Onsager's bound for 16 line charges in a round harmonic trap

16 classical line charges (or point vortices) move in a plane: 12 of kind A (charge q = 1, stiffness s = 1) and 4 of kind B (charge q = 1, stiffness s = 8). A pair at distance r has the energy −qq′ ln r, and the trap gives each particle qsρ²/2, where ρ is its distance from the centre. Enclose the lowest energy E₀.

Bounds are rounded outwards (lower ones down, upper ones up). Percentage gaps come from the printed bounds.

Onsager's idea is to smear each charge over a disc of radius a. By Newton's theorem that can only lower the repulsions, and it adds the self-energy q²(1/8 − ½ ln a). The result is a charged fluid, whose energy is convex in its density, so it can't lie below the fluid's equilibrium.

The fluid. A layer that encloses the charge y balances at ρ² = y/s, and adds (y/2)(1 − ln(y/s)) per unit charge, whose integral is y²(3/8 − ¼ ln(y/s)). Stiffer kinds lie inside, with empty gaps between them.
kind | y | ρ | energy
B | 0 to 4 | 0 to 0.707 | 8.7726
A | 4 to 16 | 2 to 4 | −81.9005
The total is −73.1279.

Smearing also raises a particle's trap energy by (1/4)qsa². The two costs are least at a² = q/s, when the disc has the fluid's density, and then total q²(3/8 − ½ ln a). The table uses the unrounded a.
kind | a | cost each | cost in all
A | 1 | 0.375 | 4.5000
B | 0.3536 | 0.89486 | 3.5794
Subtracting 8.0794 gives E₀ ≥ −81.208.

The best of 300 numerical descents gives −81.208 ≤ E₀ ≤ −80.983. Its particles lie at these ρ:
kind | fluid | crystal | 2a | median distance to the nearest particle of any kind
A | 2.00–4.00 | 12 at 3.08 | 2.00 | 1.60
B | 0.00–0.71 | 4 at 0.43 | 0.71 | 0.61

Overlapping discs account for 24.5% of the gap (uncertified, from unrounded values): 12 AA pairs within 2.00, the closest at 1.60 (22.7%) and 4 BB pairs within 0.71, the closest at 0.61 (1.8%). The rest is the smeared crystal's energy above the fluid's. Relative to Σq² = 16, the gap is 1.4%. Other shapes, each at its best size, do no better:
smearing | lower bound | gap
hollow rings | −81.980 | 6.2%
Gaussian clouds | −81.517 | 3.3%
discs of one radius, 0.603 | −83.18 | 14%